Cutting a 12-site piece of the triangular lattice into fragments: lower bounds in the attractive Hubbard model

The sites, with one orbital each, lie on a triangular grid:

 1   2           3
   4   5   6   7   8
         9  10
          11  12

The 19 nearest-neighbour bonds are 1–2, 4–5–6–7–8, 9–10–11–12, 1–4, 2–4, 2–5, 3–7, 3–8, 5–9, 6–9, 6–10, 7–10, 9–11 and 10–12. The Hamiltonian is H = −t Σ hᵢⱼ + U Σ nᵢ↑nᵢ↓, where hᵢⱼ = Σσ (c†ᵢσ cⱼσ + h.c.) hops along a bond. Here t = −1 and U = −2, so energies are in units of |t|.

We bound E₀, the lowest energy of this finite lattice model with 14 electrons, using interacting pieces of at most six sites.

Bounds are rounded outwards (lower ones down, upper ones up, after a tiny safety margin that can shift even round values). Gaps and percentages come from the printed numbers.

From above, the best determinant found gives −26.480 and a Lanczos vector of spin 0 over 627,264 determinants gives E₀ ≤ −27.155, with a hopping energy of −17.4. For a lower bound, put xᵢ = nᵢ − 1 and qᵢ = xᵢ²/2. Since Σxᵢ = 2, the on-site terms equal −2Σqᵢ − 2, and any multiple μ(Σxᵢ − 2) can be subtracted. If H is cut into pieces, E₀ is at least the sum of their lowest eigenvalues, each taken over all electron numbers N and spins S (Anderson's bound).

Start with the bonds. Each term is shared equally among those of the 19 pieces that contain it. Here μ = 1.8, which leaves a constant of 1.6. Like pieces share a row.

piece | how many | N, S | energy ≥
h₁₂ − q₁ − (2/3)q₂ − 0.9x₁ − 0.6x₂ | 3 | 2, 0 | −2.493
h₂₄ − (2/3)(q₂ + q₄) − 0.6(x₂ + x₄) | 1 | 2, 0 | −2.361
h₂₅ − (2/3)q₂ − 0.5q₅ − 0.6x₂ − 0.45x₅ | 3 | 2, 0 | −2.321
h₃₇ − q₃ − 0.5q₇ − 0.9x₃ − 0.45x₇ | 2 | 2, 0 | −2.480
h₃₈ − (q₃ + q₈) − 0.9(x₃ + x₈) | 1 | 4, 0 | −2.801
h₅₆ − 0.5(q₅ + q₆) − 0.45(x₅ + x₆) | 4 | 2, 0 | −2.266
h₆,₁₀ − 0.5q₆ − 0.4q₁₀ − 0.45x₆ − 0.36x₁₀ | 3 | 2, 0 | −2.241
h₁₀,₁₁ − 0.4q₁₀ − (2/3)q₁₁ − 0.36x₁₀ − 0.6x₁₁ | 1 | 2, 0 | −2.303
h₁₀,₁₂ − 0.4q₁₀ − q₁₂ − 0.36x₁₀ − 0.9x₁₂ | 1 | 2, 0 | −2.479

So E₀ ≥ 1.6 − 3×2.493 − 2.361 − 3×2.321 − 2×2.480 − 2.801 − 4×2.266 − 3×2.241 − 2.303 − 2.479 = −43.533. The pieces' ground states disagree: ⟨q₃⟩ is 0.311 in {3, 7} but 0.500 in {3, 8} (the symmetry-averaged trial state has 0.337). Moving a little of a term to the piece where it contributes the higher energy raises the sum.

The next table tunes the shares, then adds a free-electron piece that spans the whole graph (its minimum is −Σ|one-electron levels|), and then lets overlapping pieces trade terms Sᵢ·Sⱼ, xᵢxⱼ and longer hops that cancel in the sum. Each entry has its own tuned μ. A piece that lies inside a larger one is dropped.

pieces | how many | sites in each | equal | tuned | free piece | trades | gap/hopping energy | seconds
bonds | 19 | 2 | −43.42 | −42.57 | −30.44 | −30.44 | 19% | 2.1
stars (a site and its neighbours) | 6 | 4–6 | −29.96 | −28.20 | −28.05 | −27.79 | 3.6% | 9.1
connected triples | 31 | 3 | −36.15 | −32.89 | −29.36 | −29.27 | 12% | 11
triangles | 8 | 3 | −33.53 | −32.95 | −29.38 | −29.38 | 13% | 1.6
connected sets of four | 53 | 4 | −35.33 | −29.18 | −28.49 | −28.35 | 6.9% | 44
fused triangles (joined in pairs where they share a bond) | 6 | 3–4 | −30.92 | −29.90 | −28.59 | −28.53 | 7.9% | 1.8

For the stars, the three steps remove 63%, 5% and 9% of the equal shares' gap.

Here is a whole certificate on the stars, with the shares from the column “free piece” rounded. Here μ = −0.13, which leaves a constant of −2.26. A piece's slack is its mean in the trial state less its bound.

piece | copies | N, S | energy ≥ | slack
0.79(h₁₂ + h₁₄) + 0.9h₂₄ + 0.47(h₂₅ + h₄₅) − 2(q₁ + q₂ + q₄) + 0.22q₅ + 0.1x₁ + 0.03(x₂ + x₄) − 0.01x₅ | 1 | 6, 0 | −5.397 | 0.054
−0.01h₂₄ + 0.19(h₂₅ + h₄₅) + 0.2h₅₆ + 0.28h₅₉ + 0.02h₆₉ − 1.7q₅ − 0.12q₉ − 0.01(x₂ + x₄) + 0.01(x₅ + x₆) + 0.02x₉ | 1 | tie, 6 to 8 electrons | −1.446 | 0.141
0.7(h₃₇ + h₇₈) + 0.9h₃₈ + 0.31h₆₇ − 0.07h₆,₁₀ + 0.28h₇,₁₀ − 2(q₃ + q₈) − 0.02q₆ − 2.13q₇ + 0.01q₁₀ + 0.04(x₃ + x₈) − 0.07x₆ + 0.18x₇ − 0.06x₁₀ | 1 | 6, 0 | −5.122 | 0.154
0.18h₅₆ + 0.12(h₅₉ + h₆,₁₀) + 0.14h₆₇ + 0.17h₆₉ + 0.02h₇,₁₀ + 0.1h₉,₁₀ − 0.28q₅ − 0.94q₆ − 0.39q₉ + 0.04q₁₀ + 0.07x₆ − 0.02x₇ + 0.03x₉ + 0.01x₁₀ | 1 | 5, 1/2 | −1.280 | 0.112
0.09(h₅₆ + h₉,₁₀) + 0.19h₅₉ + 0.14h₆₉ + 0.07h₆,₁₀ + 0.11h₉,₁₁ + 0.01h₁₀,₁₁ − 0.24(q₅ + q₆) − 0.88q₉ + 0.02q₁₀ + 0.03q₁₁ + 0.01x₅ + 0.05x₆ + 0.02x₉ − 0.01x₁₀ − 0.02x₁₁ | 1 | 6, 0 | −1.077 | 0.085
0.08h₆₇ + 0.25h₆₉ + 0.45h₆,₁₀ + 0.26h₇,₁₀ + 0.43h₉,₁₀ + 0.69(h₉,₁₁ + h₁₀,₁₁) + 0.79h₁₀,₁₂ + 0.9h₁₁,₁₂ − 0.8q₆ + 0.13q₇ − 0.61q₉ − 2.07q₁₀ − 2.03q₁₁ − 2q₁₂ − 0.06x₆ − 0.03x₇ − 0.05x₉ + 0.24x₁₀ + 0.16x₁₁ + 0.06x₁₂ | 1 | 6, 0 | −6.491 | 0.173
0.21(h₁₂ + h₁₄ + h₁₀,₁₂) + 0.11h₂₄ + 0.34(h₂₅ + h₄₅) + 0.3(h₃₇ + h₇₈ + h₁₀,₁₁) + 0.1(h₃₈ + h₁₁,₁₂) + 0.53h₅₆ + 0.41h₅₉ + 0.47h₆₇ + 0.42h₆₉ + 0.43h₆,₁₀ + 0.44h₇,₁₀ + 0.38h₉,₁₀ + 0.2h₉,₁₁ + 0.03x₁ + 0.11(x₂ + x₄ + x₉) + 0.09(x₃ + x₈) + 0.12x₅ + 0.13x₆ − 0.05x₁₀ − 0.01x₁₁ + 0.07x₁₂ | 1 | free | −5.009 | 0.207

So E₀ ≥ −2.26 − 5.397 − 1.446 − 5.122 − 1.280 − 1.077 − 6.491 − 5.009 = −28.082. The slacks add up to 0.926, which is this certificate's gap up to rounding, and 22% of that lies in the free piece. The best entry in the table of all the cuts gives −27.79 ≤ E₀ ≤ −27.155.